Closing an energy window from both sides: one empty orbital and three lone pairs of the singlet [N]F

The singlet FN (SMILES [N]F). It lies along z. We keep 6 electrons in 6 localized RHF/cc-pVTZ orbitals, and freeze the other 10. Filled in the mean field: 1 = s(N), 2 = py(F), 3 = px(N). Empty: 4 = py(N), 5 = outer px(N), 6 = outer s(N). Outer orbitals lie beyond the valence shells.

H = Σ h_pq E_pq + ½ Σ (pq|rs)(E_pq E_rs − δ_qr E_ps), where E_pq = a_p†a_q + b_p†b_q, and a and b annihilate up and down electrons. Our bounds are for this finite model, defined by these rounded integrals, with h_pq = h_qp, (pq|rs) = (qp|rs) = (rs|pq) and all others zero. All energies are in millihartree.
h11 = −3524, h22 = −3013, h33 = −3167, h44 = −3153, h55 = −1805, h66 = −1723, h16 = −528, h24 = −152, h35 = −593
(11|11) = 736, (11|22) = 352, (11|33) = 667, (11|44) = 658, (11|55) = 582, (11|66) = 620, (22|22) = 814, (22|33) = 384, (22|44) = 448, (22|55) = 343, (22|66) = 319, (33|33) = 705, (33|44) = 629, (33|55) = 606, (33|66) = 580, (44|44) = 694, (44|55) = 552, (44|66) = 559, (55|55) = 565, (55|66) = 534, (66|66) = 561
(12|12) = 9, (13|13) = 128, (14|14) = 122, (15|15) = 36, (16|16) = 121, (23|23) = 4, (24|24) = 79, (25|25) = 2, (26|26) = 3, (34|34) = 34, (35|35) = 146, (36|36) = 48, (45|45) = 15, (46|46) = 31, (56|56) = 96
(11|16) = 172, (11|24) = 89, (11|35) = 180, (22|16) = 37, (22|24) = −139, (22|35) = 39, (33|16) = 157, (33|24) = 77, (33|35) = 189, (44|16) = 149, (44|24) = 72, (44|35) = 169, (55|16) = 141, (55|24) = 63, (55|35) = 168, (66|16) = 141, (66|24) = 70, (66|35) = 150
(12|14) = 31, (12|26) = −1, (12|46) = 4, (13|15) = 34, (13|36) = 33, (13|56) = 100, (14|46) = 19, (15|36) = 41, (15|56) = 25, (16|24) = 30, (16|35) = 116, (23|34) = 10, (23|45) = 2, (24|35) = 37, (25|34) = 1, (25|45) = 4, (26|46) = 8, (34|45) = 11, (36|56) = 24

We want a narrow window on the energy E of the lowest singlet. Is the lower bound or the trial state more at fault? The variational 2-RDM (two-electron reduced density matrix) lower bound, or bootstrap, is a semidefinite program. Its unknowns are the one- and two-body moments (expectation values), and it minimizes ⟨H⟩ under conditions that the true state meets. The moments that it finds, the minimizer, need not be those of any state. They can be taken real, and averaged over spin rotations and the changes of orbitals' signs that leave H unchanged. We start with the sum rules ⟨N⟩ = 6, ⟨E_pq N⟩ = 6⟨E_pq⟩ and ⟨S²⟩ = 0, and with ⟨O†O⟩ ≥ 0 for every O that removes two electrons (the P condition), adds two (Q) or moves one (G). At each step we try further conditions, going on to larger ones, up to a limit, if none gains much. We shortlist them by their results, and from that list keep the cheapest that gains at least two thirds as much as the best. We then try some larger trial states, and take the smallest that would gain more than that condition did. As if full CI were out of reach, we allow at most 148 coefficients.

For orbital 1, say, α1 = a1†a1, β1 = b1†b1, α1′ = 1 − α1, n1 = E11, m1 = 2 − n1, S1 is its spin, and z1, s1 and d1 project on zero, single and double occupation. A configuration lists the number of electrons in each orbital. The upper bound comes from a cheap configuration-interaction (CI) trial state, here CI in the configurations 222000, 022200, 121011, 220200, 220020 and 022002, at −11866.937. Its main configurations, with their weights rounded down, are 222000 96.1%, 220200 1.9%, 022200 0.96%, 121011 0.43%, 220020 0.35%, 022002 0.12%. We start from the minimizer's likeliest configuration, and add others, now and later, in order of their gains in perturbation theory. Numbers are computed in floating point unless they are called proved. Proved bounds are rounded outwards. Unproved energies and gains can be off by 1 in their last digit, as we round them so that they add up. Working uses the printed numbers, an expectation value given without working uses the unrounded moments, and a 0 may be a small number rounded.

Step 1. P, Q and G give −11878.974, which leaves a gap of 12.037. We show a few of the moments, rounded, in units of 10⁻⁴. We mostly pick ones that differ a lot from the trial state's, or that a test below depends on.
moment | meaning | trial state | minimizer
m1 | holes in s(N) | 262 | 263
m2 | holes in py(F) | 0 | 123
z1 | s(N) empty | 110 | 128
m1n4 | holes in s(N) times electrons in py(N) | 387 | 458
m1n6 | holes in s(N) times electrons in outer s(N) | 94 | 188
m2n4 | holes in py(F) times electrons in py(N) | 0 | 197
E42² | a pair from py(F) to py(N) | 0 | −1216
Against the trial state, the minimizer changes the terms of H that move no electrons by +15.14. Among the others, it saves most on moving a pair from py(F) to py(N) (−9.61), then two electrons from py(F) and px(N) to py(N) and outer px(N) (−6.20), then two electrons from s(N) and px(N) to outer px(N) and outer s(N) (−4.01).
With K = n4 + n5 + n6 electrons excited, ⟨K(K − 1)⟩/⟨K⟩ would be 1 for double excitations alone. It is 1.00 in the trial state and 1.40 in the minimizer, whose excitations come in larger bunches.

Erdahl's T1 condition is ⟨O†O + OO†⟩ ≥ 0 for any sum O of products of three annihilators. The three-body terms cancel. T2 is like T1, but for products of a creator followed by two annihilators. The negative eigenvalues of the whole T1 matrix, over spin orbitals, add up to −502 in those units, with most weight on products of the orbitals 146 (22%), 235 (17%), 344 (12%) and 116 (9%). Those of T2 add up to −2662, led by 4†16 (6%), 4†15 (5%), 1†13 (4%) and 1†16 (3%).

To find the numbered tests, we scan thousands of simple inequalities at the minimizer, and pick a few that it breaks, favouring short ones with a large estimated gain.

(1) W = 2 S1·S6 + S1·S3 vanishes unless s(N) has an unpaired electron. If only orbital 6 has one too, W ≥ −3/2, and if only 3 has, W ≥ −¾. If both have, W is ¾ in the quartet and −¾ ± ½√3 in the doublets. So, rounding down, W ≥ −(13/8) s1.
⟨(13/8) s1 + 2 S1·S6 + S1·S3⟩ = (13/8)(8) + 2(−11) + (−13) = −22, which is impossible. The trial state gives 3.4.

(2) An odd number of electrons in s(N), py(N) and outer s(N) leaves a net spin. With Y = m1 − n4 − n6 + 1 and T = S1 − S4 + S6, Y + 2Tz is odd, so its square is at least 1, and averaging over rotations gives 3Y² + 4T² ≥ 3.
⟨Y²⟩ = ⟨1 + 3 m1 − n4 − n6 + 2 z1 + 2 d4 + 2 d6 − 2 m1n4 − 2 m1n6 + 2 n4n6⟩ = 10000 + 3(263) − 632 − 102 + 2(128) + 2(285) + 2(24) − 2(458) − 2(188) + 2(77) = 9791
⟨T²⟩ = ⟨¾ s1 + ¾ s4 + ¾ s6 − 2 S1·S4 + 2 S1·S6 − 2 S4·S6⟩ = ¾(8) + ¾(63) + ¾(55) − 2(7) + 2(−11) − 2(2) = 54.5
⟨3Y² + 4T² − 3⟩ = 3(9791) + 4(54.5) − 30000 = −409, which is impossible. The trial state gives 69. Mixing in 409/478 ≈ 86% of the trial state would repair it, so alone it can close at most that much of the gap.

Braces limit O to some orbitals. Three sets in braces give the orbitals for each of O's three factors. Doublet or quartet limits O to that spin. We can ask that a few orbitals have a positive reduced density matrix, with only the electron numbers and spins that the other orbitals can complete. Its higher moments are new unknowns, shared with any other condition on those orbitals.
A condition's cost is its number of Lagrange multipliers: one for an equation or inequality, and r(r + 1)/2 for each spin block with r rows, which makes 2034 for P, Q and G. Its least eigenvalue is that of its matrix at the current minimizer, in the moments' units, with a row for each distinct product of operators. Its gain is the rise in the bound when we add it and solve again. A density matrix has a row for each allowed state. Higher moments are chosen to make the least eigenvalue as large as possible, even where kept conditions share them.
To search for good orbitals for a type of condition, we estimate the gains of many choices, solve with up to three of the most promising, and list the best. Other candidates may just take the orbitals of a numbered test. In all we solve with 15 conditions, and list 8.
condition | cost | least eigenvalue | gain
(1) alone | 1 | – | 0.200
(2) alone | 1 | – | 0.170
doublet T2 on {1,6}†{1}{3,5} | 36 | −17 | 0.148
quartet T2 on {1,6}†{1,5,6}{3,5,6} | 78 | −16 | 0.744
density matrix of {1,4,6} | 105 | −2.8 | 0.909
(1) for every choice of orbitals | 120 | – | 0.203
T1 on {1,2,4,6} | 220 | −23 | 0.467
quartet T2 on {1,3,5,6} | 300 | −20 | 1.139
We keep the density matrix of {1,4,6}, and the gap falls to 11.128.

We can also lower the upper bound. The trial state has 7 coefficients, one for each spin-adapted configuration, and we try some with more.
trial state | coefficients | fall in energy
the same CI with 202200 and 211110 added | 10 | 5.763
the same CI with 202200, 211110, 112101 and 220002 added | 13 | 7.553
the same CI with 202200, 211110, 112101, 220002, 022020, 020220, 020202 and 020022 added | 17 | 8.464
multireference CISD (up to two electrons moved from 222000, 220200 or 022200) | 104 | 9.367
We move to the same CI with 202200 and 211110 added, at −11872.700, and the gap falls to 5.365.

Step 2.
moment | meaning | trial state | minimizer
m2 | holes in py(F) | 56 | 111
z1 | s(N) empty | 109 | 118
m2n4 | holes in py(F) times electrons in py(N) | 100 | 186
S1·S5 | spin correlation of s(N) and outer px(N) | 10 | 16
E61E42 | electrons from s(N) to outer s(N) and from py(F) to py(N) | 0 | −367
⟨K(K − 1)⟩/⟨K⟩ is 1.15, against 1.00 in the trial state.

The negative eigenvalues of T1 add up to −185, led by 135 (14%), 246 (10%), 144 (9%) and 145 (8%). Those of T2 add up to −1183, led by 1†26 (5%), 4†15 (4%), 2†13 (4%) and 1†24 (4%).

(3) The spin of outer px(N) can couple to s(N) only while that holds one electron, and S1·S5 is −¾ in a singlet and ¼ in a triplet. So S1·S5 ≤ ¼ s1.
⟨¼ s1 − S1·S5⟩ = ¼(33) − 16 = −7.75, which is impossible. The trial state gives 0.1.

(4) This tests the amplitude for moving a pair from s(N) to px(N) with the T2 operators u = b1†a1a6, v = b3†a1a5 and w = b1†a3a5, writing (u,v) for ⟨u†v + vu†⟩.
(u,u) = ⟨α1β1′α6 + α1′β1α6′⟩ = ⟨½ m1 − z1 + ⅔ S1·S6⟩ = ½(269) − 118 + ⅔(−24) = 0.5
(v,v) = ⟨α1β3′α5 + α1′β3α5′⟩ = ⟨½ m1 − ¼ m1m3 − ¼ m1n5 + ¼ m3n5 + ⅓ S1·S3 + ⅓ S1·S5 + ⅓ S3·S5⟩ = ½(269) − ¼(59) − ¼(73) + ¼(229) + ⅓(−20) + ⅓(16) + ⅓(−36) ≈ 145
(w,w) = ⟨β1′α3α5 + β1α3′α5′⟩ = ⟨½ m3 − ¼ m1m3 + ¼ m1n5 − ¼ m3n5 + ⅓ S1·S3 + ⅓ S1·S5 + ⅓ S3·S5⟩ = ½(520) − ¼(59) + ¼(73) − ¼(229) + ⅓(−20) + ⅓(16) + ⅓(−36) ≈ 193
(u,v) = ⟨−a6†b3†b1a5⟩ = ⟨−⅓ E31E65 − ⅙ E61E35⟩ = −⅓(−133) − ⅙(137) = 21.5
(u,w) = ⟨a1†a6†a5a3⟩ = ⟨⅙ E13E65 − ⅙ E63E15⟩ = ⅙(−29) − ⅙(1) = −5
(v,w) = ⟨−a3†b3†b1a1⟩ = ⟨−½ E31²⟩ = −½(282) = −141
For O = 9u − 3v − 2w, (O,O) = 81(0.5) + 9(145) + 4(193) − 54(21.5) − 36(−5) + 12(−141) = −555.5, which is impossible. The trial state gives 34.

We solve with 25 conditions, and list 9. From a long list like this one we also drop some at random, but never the best of all.
condition | cost | least eigenvalue | gain
(4) with any coefficients | 6 | −5.7 | 0.178
(3) for every choice of orbitals | 30 | – | 0.075
T2 on {1,3}†{1,3}{5,6} | 172 | −8.6 | 0.179
quartet T2 on {1,3,5,6} | 300 | −8.0 | 0.385
doublet T1 on {1,6}{2,3,4}{3,4,5} | 406 | −10 | 0.265
doublet T2 on {1,5,6}†{3,5}{1,3,6} | 561 | −13 | 0.273
T1 on {1,3,4,5,6} | 875 | −8.0 | 0.289
T2 on {1,3,6}†{1,3,5}{1,5,6} | 1074 | −13 | 0.361
density matrices of {1,2,4,6} and {1,3,5,6} | 1720 | −0.44 | 0.963
We keep the density matrices of {1,2,4,6} and {1,3,5,6}, and the gap falls to 4.402.

trial state | coefficients | fall in energy
the same CI with 112101, 220002, 022020 and 212100 added | 15 | 2.722
CI with a fixed number of electrons in each group of orbitals (2 in {1,6}, 2 in {2,5}, 2 in {3,4}) | 37 | −31.614
CISD (up to two electrons moved from 222000) | 55 | 2.742
multireference CISD (up to two electrons moved from 222000 or 220200) | 85 | 3.456
We move to the same CI with 112101, 220002, 022020 and 212100 added, at −11875.422, and the gap falls to 1.680.

Step 3.
moment | meaning | trial state | minimizer
m3 | holes in px(N) | 438 | 501
n4 | electrons in py(N) | 582 | 656
m3n4 | holes in px(N) times electrons in py(N) | 632 | 757
E42² | a pair from py(F) to py(N) | −1023 | −1146
E61E53 | electrons from s(N) to outer s(N) and from px(N) to outer px(N) | −1153 | −1205
Against the trial state, the minimizer changes the terms of H that move no electrons by +4.23. Among the others, it saves most on moving two electrons from s(N) and px(N) to outer px(N) and outer s(N) (−1.09), then a pair from py(F) to py(N) (−0.97), then a pair from px(N) to outer px(N) (−0.81).

The negative eigenvalues of T1 add up to −38, led by 344 (20%), 135 (14%), 335 (13%) and 245 (12%). Those of T2 add up to −309, led by 3†25 (13%), 4†35 (7%), 3†24 (7%) and 4†15 (5%).

We solve with 17 conditions, and list 9.
condition | cost | least eigenvalue | gain
T1 on {2,3,4,5} | 220 | −0.63 | 0.002
quartet T2 on {1,3,5,6} | 300 | 0.03 | 0.000
doublet T1 on {3,5}{4,5,6}{1,2,3,4,5} | 741 | −2.4 | 0.016
density matrix of {2,3,4,5} | 860 | −0.24 | 0.125
quartet T2 on {2,3,4,5,6} | 1275 | −5.2 | 0.056
doublet T1 | 2485 | −7.1 | 0.169
all of T1 | 2695 | −7.1 | 0.169
quartet T2 | 4095 | −7.3 | 0.086
T2 on {2,3,4,5,6}†{2,3,4}{3,4,5,6} | 6085 | −5.5 | 0.056
The last addition has cut the gain of quartet T2 on {1,3,5,6} from 0.385 to 0.000. We keep the density matrix of {2,3,4,5}, and the gap falls to 1.555.

trial state | coefficients | fall in energy
the same CI with 201210 and 020220 added | 17 | 0.469
the same CI with 201210, 020220, 020202, 020022, 102201, 101211, 110121 and 200220 added | 25 | 1.046
multireference CISD (up to two electrons moved from 222000 or 220200) | 85 | 0.734
CI with at most two singly occupied orbitals | 110 | −16.102
We move to the same CI with 201210 and 020220 added, at −11875.891, and the gap falls to 1.086.

Step 4.
moment | meaning | trial state | minimizer
m3 | holes in px(N) | 445 | 508
n4 | electrons in py(N) | 598 | 662
m3n4 | holes in px(N) times electrons in py(N) | 643 | 756
E43² | a pair from px(N) to py(N) | −2450 | −2651
E61E53 | electrons from s(N) to outer s(N) and from px(N) to outer px(N) | −1151 | −1203

The negative eigenvalues of T1 add up to −11, led by 135 (29%), 335 (16%), 116 (15%) and 136 (11%). Those of T2 add up to −23, led by 4†35 (9%), 5†35 (7%), 3†14 (5%) and 4†44 (5%).

T2′ extends T2 by letting each of its two squares add its own single annihilators, on any of the same orbitals, to O.
We solve with 10 conditions, and list 6.
condition | cost | least eigenvalue | gain
density matrix of {1,2,3,5} | 860 | 0 | 0.004
doublet T1 | 2485 | −2.5 | 0.090
all of T1 | 2695 | −2.5 | 0.090
T2′ on {1,2,3,4} | 2928 | 0.04 | 0.000
quartet T2 | 4095 | −0.20 | 0.003
doublet T2 on {1,3,4,5,6}†{1,4}{2,3,4,5,6} | 4560 | −1.2 | 0.030
We keep doublet T1, and the gap falls to 0.996.

trial state | coefficients | fall in energy
CI with no singly occupied orbital (DOCI) | 20 | −16.916
the same CI with 020202, 020022, 102201, 110121, 101211, 011112, 200220 and 002202 added | 28 | 0.638
multireference CISD (up to two electrons moved from 222000 or 220200) | 85 | 0.265
CISDT (up to three electrons moved from 222000) | 120 | −0.018
We move to the same CI with 020202, 020022, 102201, 110121, 101211, 011112, 200220 and 002202 added, at −11876.529, and the gap falls to 0.358.

We stop here, as the conditions' gains have become small next to their total so far.

These four additions cost 5170. Leaving out each addition in turn would lose 0.000, 0.426, 0.046 and 0.090. So the density matrix of {1,4,6} could now be dropped. For comparison, with the last trial state, P, Q and G would leave 0.959 with all of T1 at a cost of 2695, or 0.159 with all of T2′ at a cost of 30201.

For the conditions that we kept, the Lagrange multipliers write H as a constant plus terms with nonnegative expectation values (a sum-of-squares certificate, too long to print). Rounding them and the trial state, checking in exact arithmetic and rounding the result outwards proves −11876.888 ≤ E ≤ −11876.528.
Evaluating the certificate in the trial state shows where the remaining gap is, rounded so as to add up: 0.014 in P, 0.002 in Q, 0.196 in G, 0.001 in the density matrix of {1,4,6}, 0.087 in the density matrices of {1,2,4,6} and {1,3,5,6}, 0.031 in the density matrix of {2,3,4,5} and 0.027 in doublet T1. Full CI, which is affordable here, gives −11876.636, so 0.107 of the gap is the trial state's own error.